Torsional levels of dichloro(vinyl)silane

Let φ be the H–Si–C–C dihedral angle of dichloro(vinyl)silane (SMILES C=C[SiH](Cl)Cl). In cm⁻¹, on 2π-periodic functions,

H = −(d/dφ)F(d/dφ) + V, F = 1.31 − 0.01 cos φ − 0.15 cos 2φ,
V = 295 − 38 cos φ + 30 cos 2φ − 278 cos 3φ − 7 cos 4φ − 2 cos 5φ.

V was fitted to MP2/def2-TZVP energies along a relaxed scan (rms error 5 cm⁻¹), and F to the inverse reduced moment of inertia; the rounded numbers define H. Let E₀ < E₁ < … be the levels whose states are even in φ. Bound the ground level E₀ and the spacings above it, and find what they prove about the shape of dichloro(vinyl)silane. All claims are about this model, not about experiment.

Bounds, including derived ones, the tabulated min U and any figure marked "at least", are rounded outwards (lower ones down, upper ones up). Percentages come from the printed numbers.

Between 0° and 180°, V peaks at 59° (542.0) and 180° (636.0). The well at 0° has V = 0.000 and V″ = 2582.00, so its harmonic quantum is √(2·1.15000·2582.00) = 77.062 and its harmonic ground level 38.531. The well at 118° has V = 23.453 and V″ = 2461.18, so its harmonic quantum is √(2·1.39997·2461.18) = 83.013 and its harmonic ground level 64.960.

For any S(φ), Barta's inequality with exp S gives E₀ ≥ min U, where U = V − (FS′)′ − FS′². A cosine series S makes U a polynomial in cos φ, whose minimum is checked by Sturm's theorem.

S = 3.8 cos φ gives U ≈ 285.0 − 32.7 cos φ + 40.5 cos 2φ − 278.9 cos 3φ − 7.5 cos 4φ − 2.0 cos 5φ, with the minima 4.4 at 0° and 4.3 at 117°.

S = 4 cos φ + 2 cos 2φ gives a U with the minima 13.8 at 0° and 14.2 at 117°.

S = 5.47 cos φ + 2.3 cos 2φ + 2.02 cos 3φ gives a U with the minima 37.473 at 7° and 37.587 at 117°.

cosines in S | best min U found | distance to the upper bound 38.039370, relative to the zero-point energy 38.0 | time
1 | 4.2 | 89% | 70 ms
2 | 13.8 | 64% | 80 ms
3 | 37.47 | 1.5% | 100 ms
4 | 38.026 | 0.035% | 200 ms
6 | 38.03922 | 0.00039% | 500 ms

Excited levels need another argument. Keep cos mφ for m ≤ M. Within the omitted waves H ≥ 1.15m², and only the first 5 of them couple back, so a finite matrix bounds every level from below. That floor passes E₁ only from m ≈ √(64.06/1.15) = 7.5. The upper ends are Ritz values, and the results after this table use M = 28.

M | E₀ | E₁ | time
4 | [−56, 89] | [−42, 119] | 6 ms
8 | [0, 46] | [26, 72] | 7 ms
12 | [36.3, 38.8] | [63.46, 64.29] | 10 ms
16 | [38.004, 38.072] | [64.038, 64.073] | 20 ms
20 | [38.0389, 38.0401] | [64.05791, 64.05815] | 20 ms
24 | [38.039365, 38.039377] | [64.058023, 64.058024] | 20 ms
28 | [38.039369, 38.039370] | [64.058023, 64.058024] | 30 ms

In this table Barta's bound with 4 cosines is passed at M = 20. The lowest harmonic level, 38.531, is too high by at least 0.49.

With E₁ in [64.058023, 64.058024], the spacing E₁ − E₀ is 26.018 to 26.019. The same truncation works in the other sector, where the bounds are subtracted before rounding. Among sin mφ, the lowest level is 26.018 to 26.019 above E₀. E₀ is about 504.0 below the lowest peak, at 59°.

Which levels belong to the well at 118°? A Ritz vector's residual, over the certified distance to the neighbouring levels, bounds the error in any probability (Davis–Kahan), here by 0.0004. The weights from 59° to 180°, with its symmetric images, are:

level | energy | weight
E₀ | [38.039369, 38.039370] | ≤ 0.001
E₁ | [64.058023, 64.058024] | ≥ 0.999

So E₁ is the first of these levels to lie mostly in that range, and it is below the well's rim, 542.0. That conformer of dichloro(vinyl)silane is 26.018 to 26.019 cm⁻¹ above the ground level. Against the well at 0°, the minima alone would say 23.45, and the harmonic levels 26.43.

Gaps and ratios use the printed bounds unless stated. Intermediate decimals and uncertified values are each rounded from full precision, but the harmonic levels and the differences between wells use the printed ones.